H in an anisotropic trap, m = 2: from a local energy fitted at a few configurations to a proof

An electron moves at distance r from a charge 1 fixed at the origin, and at distance ρ from the z axis. A harmonic trap centred on the origin has frequency 0.1 along z and 0.03 across. E is the lowest level with angular momentum 2 about the z axis. In atomic units
  H = −∇²/2 + V, with V = −1/r + 9ρ²/20000 + z²/200.
A large variational calculation gives E ≈ 0.006428 (computed). The task is to prove a lower bound without a basis set.

The configurations are 0 ≤ ρ ≤ r, and V = −1/r + r²/200 − 91ρ²/20000. The lowest state is unique and has no nodes beyond those that its symmetry forces, so it is χ times a function of r and ρ, where χ = (x + iy)². As ∇²χ = 0, ∇²(χf) = χΔf, where Δf = ∇²f + 2∇χ·∇f/χ. Then
  |∇r|² = 1, |∇ρ|² = 1, ∇r·∇ρ = ρ/r, Δr = 6/r, Δρ = 5/ρ.

The local energy of φ = χ exp(−S) is
  W = Hφ/φ = V + ΔS/2 − |∇S|²/2.
For any state ψ of this form, integration by parts gives ⟨ψ|H − W|ψ⟩ = ∫|∇ψ − ψ∇φ/φ|²/2 ≥ 0, so E ≥ inf W (Barta's inequality). Here S must be finite inside the region. It may have cusps, but no kink across a surface, which would add a delta function to W. It is easy to choose the coefficients that maximize the lowest W on a sample of configurations, but that proves nothing, since the optimum tends to push W down wherever it is not sampled. So minimize W numerically to find a counterexample, a simple configuration where W is lower, add it to the sample, and optimize again. The coefficients are rounded one at a time, optimizing the rest again. Rounding can lower W a little. The final bound is a round number just below inf W, and its gap to E comes from the printed numbers. Where W can diverge, the constraint is that its leading coefficient is not negative. Limits are for ε → 0⁺.

Take S = αr + β(r² − ρ²)/(20 + r) + γ ln(50 + ρ²), for which
  W = (3α − 1)/r + r²/200 − 91ρ²/20000 + β/(20 + r) − 3β(r² − ρ²)/(r(20 + r)²) − 2βr/(20 + r)² + 2βρ²/(r(20 + r)²) + β(r² − ρ²)/(20 + r)³ + 6γ/(50 + ρ²) − 2γρ²/(50 + ρ²)² − (α + 2βr/(20 + r) − β(r² − ρ²)/(20 + r)²)²/2 − (2γρ/(50 + ρ²) − 2βρ/(20 + r))²/2 − ρ(2γρ/(50 + ρ²) − 2βρ/(20 + r))(α + 2βr/(20 + r) − β(r² − ρ²)/(20 + r)²)/r.
The last two terms of S were picked by scanning about 55 simple ones, with constants sized from the variational wave function. That scan already optimized S over all configurations, and proved E ≥ −0.0049 with
  S = 0.34r + 0.85(r² − ρ²)/(20 + r) + 0.7 ln(50 + ρ²).
Here the coefficients are found again from a sample, and the known optimum's gap to E sets how finely to round, and when to stop.

Begin with a sample of typical configurations, drawn at random from the variational wave function and moved to the nearest points of a coarse grid:
  r = 5, ρ = 4 (at 53° to the axis): W ≈ −0.148 + 0.6α + 0.0262β + 0.0836γ − (0.707α + 0.0916β + 0.0686γ)² − (0.136β − 0.0514γ)²
  r = 8, ρ = 6 (at 49° to the axis): W ≈ 0.0312 + 0.375α + 0.01467β + 0.06003γ − (0.7071α + 0.1515β + 0.074γ)² − (0.2004β − 0.06526γ)²
  r = 4.4, ρ = 4 (at 65° to the axis): W ≈ −0.2033 + 0.6818α + 0.0348β + 0.08356γ − (0.7071α + 0.04027β + 0.07792γ)² − (0.09658β − 0.03571γ)²
  r = 4, ρ = 4 (perpendicular to the axis): W ≈ −0.243 + 0.75α + 0.0417β + 0.0836γ − (0.707α + 0.0857γ)²

Round 1. The best coefficients for the sample are about γ = 2.4, β = 0.66 and α = 0.345, and the lowest W in it is then 0.0417. That is above the computed E, so W must be lower somewhere else.
A counterexample is r = 9, ρ = 9 (perpendicular to the axis), where
  W ≈ −0.0747 + 0.333α + 0.0345β + 0.0364γ − (0.707α + 0.0972γ)².
With these coefficients that is −0.077. Add it to the sample.

Round 2. The best coefficients for the sample are about γ = 2.4, β = 1.44 and α = 0.071, and the lowest W in it is then 0.0055.
A counterexample is r = ε, ρ = 0 (at the origin, along the axis), where
  εW → 3α − 1.
With these coefficients that is −0.79, so W → −∞. Add it to the sample.

Round 3. The best coefficients for the sample are about γ = 0.74, β = 0.84 and α = 0.334, and the lowest W in it is then −0.0024.
A counterexample is r = 7, ρ = 7 (perpendicular to the axis), where
  W ≈ −0.1208 + 0.4286α + 0.03704β + 0.05061γ − (0.7071α + 0.09999γ)².
With these coefficients that is −0.0053. Add it to the sample.

Round 4. The best coefficients for the sample are about γ = 0.96, β = 0.99 and α = 0.334, and the lowest W in it is then −0.0028.
A counterexample is r = 7, ρ = 6 (at 59° to the axis), where
  W ≈ −0.06166 + 0.4286α + 0.02496β + 0.06003γ − (0.7071α + 0.08466β + 0.08457γ)² − (0.1619β − 0.05082γ)².
With these coefficients that is −0.0095. Add it to the sample.

Round 5. The best coefficients for the sample are about γ = 0.79, β = 0.9 and α = 0.334, and the lowest W in it is then −0.0037.
A counterexample is r = 6, ρ = 5 (at 56° to the axis), where
  W ≈ −0.1004 + 0.5α + 0.02553β + 0.07111γ − (0.7071α + 0.08821β + 0.07857γ)² − (0.1503β − 0.05212γ)².
With these coefficients that is −0.0057. Add it to the sample.

Round 6. The best coefficients for the sample are about γ = 0.77, β = 0.87 and α = 0.34, and the lowest W in it is then −0.0047.
No configuration is much lower now. With S = 0.34r + 0.87(r² − ρ²)/(20 + r) + 0.77 ln(50 + ρ²), the inequality W ≥ −0.0056, with its denominators cleared, was verified rigorously for all configurations by Bernstein subdivision. That proves E ≥ −0.0056, which leaves a gap of 0.012 to the computed E. This bound is worse than the −0.0049 that the scan had already proved. Without rounding, the lowest W in the sample could reach −0.0044 (computed). So no coefficients can give more than about that, and the rest of the gap needs more terms.